Sharing out the kinetic energy in H₇⁶⁺ as a piece of the square lattice

Nuclei 1–7, each of charge 1, are fixed in the xy plane at (0,0), (0,1), (0,2), (1,1), (2,0), (2,1) and (2,2), in units of 2. An electron in ℝ³, at distances r₁, …, r₇ from them, has H = −½Δ − 1/r₁ − … − 1/r₇ in atomic units. How well do fragments of fewer than 7 nuclei bound its ground energy E from below?

Bounds are rounded outwards (lower ones down, upper ones up). Gaps, and the percentages of them closed, come from the printed bounds.

The point group D₂h makes the sites within {1,3,5,7} and {2,6} equivalent. The distances are
site | to 1 | to 2 | to 3 | to 4 | to 5 | to 6 | to 7
1 | 0 | 2 | 4 | 2.83 | 4 | 4.47 | 5.66
2 | 2 | 0 | 2 | 2 | 4.47 | 4 | 4.47
4 | 2.83 | 2 | 2.83 | 0 | 2.83 | 2 | 2.83

If H is an average of Hamiltonians with charges on fewer sites, E is at least the average of their ground energies, since H's ground state is a trial state for each of these fragments. If each fragment's weight is shared among its images under D₂h, it's enough to match the total charges 4 on {1,3,5,7}, 2 on {2,6} and 1 on {4}. Single atoms do best with charge 7 each and the weights 4/7, 2/7 and 1/7, which gives E ≥ −24.5. For more sites, a search with linear programs picks weights, and charges in steps of 0.5. Beyond pairs it skips some sets of sites, favouring the most spread out. Pairs are certified in spheroidal coordinates, larger fragments by Birman–Schwinger.

With nearest-neighbour pairs:
−½Δ − 5/r₁ − 2/r₂ (sites 2 apart) ≥ −13.51, weight 4/5
−½Δ − 2/r₂ − 5/r₄ (sites 2 apart) ≥ −13.51, weight 1/5
The charges add up: (4/5)(5) = 4 on {1,3,5,7}; (4/5)(2) + (1/5)(2) = 2 on {2,6}; (1/5)(5) = 1 on {4}. So E ≥ −(4/5)(13.51) − (1/5)(13.51) ≥ −13.51.

With all pairs:
−½Δ − 3.5/r₁ − 3.5/r₄ (sites 2.83 apart) ≥ −7.38, weight 2/7
−½Δ − 3.5/r₁ − 3.5/r₇ (sites 5.66 apart) ≥ −6.75, weight 3/7
−½Δ − 3.5/r₂ − 3.5/r₆ (sites 4 apart) ≥ −7.01, weight 2/7
The charges add up: (2/7)(3.5) + (3/7)(7) = 4 on {1,3,5,7}; (2/7)(7) = 2 on {2,6}; (2/7)(3.5) = 1 on {4}. So E ≥ −(2/7)(7.38) − (3/7)(6.75) − (2/7)(7.01) ≥ −7.01.

With triples:
−½Δ − 2/r₁ − 2/r₃ − 2/r₆ (sites 4, 4.47, 4.47 apart) ≥ −2.99, weight 1/3
−½Δ − 2.5/r₁ − 2.5/r₃ − 2.5/r₆ ≥ −4.38, weight 4/15
−½Δ − 2.5/r₁ − 2.5/r₄ − 2.5/r₇ (sites 2.83, 5.66, 2.83 apart) ≥ −4.93, weight 4/15
−½Δ − 2.5/r₂ − 2.5/r₄ − 2.5/r₆ (sites 2, 4, 2 apart) ≥ −5.68, weight 2/15
The charges add up: (1/3)(4) + (4/15)(5) + (4/15)(5) = 4 on {1,3,5,7}; (1/3)(2) + (4/15)(2.5) + (2/15)(5) = 2 on {2,6}; (4/15)(2.5) + (2/15)(2.5) = 1 on {4}. So E ≥ −(1/3)(2.99) − (4/15)(4.38) − (4/15)(4.93) − (2/15)(5.68) ≥ −4.24.

With quadruples:
−½Δ − 1.5/r₁ − 1.5/r₂ − 1.5/r₆ − 1.5/r₇ (sites 2, 4.47, 5.66, 4, 4.47, 2 apart) ≥ −2.75, weight 2/9
−½Δ − 2/r₁ − 2/r₃ − 1.5/r₄ − 2/r₆ (sites 4, 2.83, 4.47, 2.83, 4.47, 2 apart) ≥ −3.80, weight 2/3
−½Δ − 1.5/r₁ − 1.5/r₃ − 1.5/r₅ − 1.5/r₇ (sites 4, 4, 5.66, 5.66, 4, 4 apart) ≥ −2.22, weight 1/9
The charges add up: (2/9)(3) + (2/3)(4) + (1/9)(6) = 4 on {1,3,5,7}; (2/9)(3) + (2/3)(2) = 2 on {2,6}; (2/3)(1.5) = 1 on {4}. So E ≥ −(2/9)(2.75) − (2/3)(3.80) − (1/9)(2.22) ≥ −3.40.

All 7 nuclei together, with 15 Sturmian shells each, give −2.9707 ≤ E ≤ −2.9661 in 2.3 s. Gaps are measured from −2.9661.
fragments | site sets tried | lower | gap/(−E) | previous gap closed | added time
atoms | 3 | −24.5 | 726% | – | –
nearest-neighbour pairs | 2 | −13.51 | 355% | 51% | 0.2 s
all pairs | 7 | −7.01 | 136% | 62% | 0.2 s
triples | 9 | −4.24 | 43% | 68% | 10 s
quadruples | 9 | −3.40 | 15% | 66% | 16 s

By weight, the chosen pairs are 4.38 apart, against 3.45 over all 21 pairs. Searching again without one pair and its equivalents takes −7.01 to −7.13 for {1,4}, −7.06 for {1,7} and −7.03 for {2,6}. The pair bound lets each fragment choose its own state, with these uncertified moments:
state | ⟨−½Δ⟩ | ⟨1/r⟩ at 1,3,5,7 | ⟨1/r⟩ at 2,6 | ⟨1/r⟩ at 4
{1,4}, charges 3.5, 3.5 | 6.08 | 1.92 | – | 1.92
{1,7}, charges 3.5, 3.5 | 6.12 | 1.84 | – | –
{2,6}, charges 3.5, 3.5 | 6.12 | – | 1.87 | –
all 7 | 0.62 | 0.368 | 0.578 | 0.959
On average they pay 6.11 of kinetic energy for 13.1 of attraction, where the real state pays 0.62 for 3.6.

The nuclei repel by at least 6.912, so the −7.01 from all pairs, unlike the atoms' bound, puts this geometry above −0.5, the energy of hydrogen and 6 distant bare nuclei.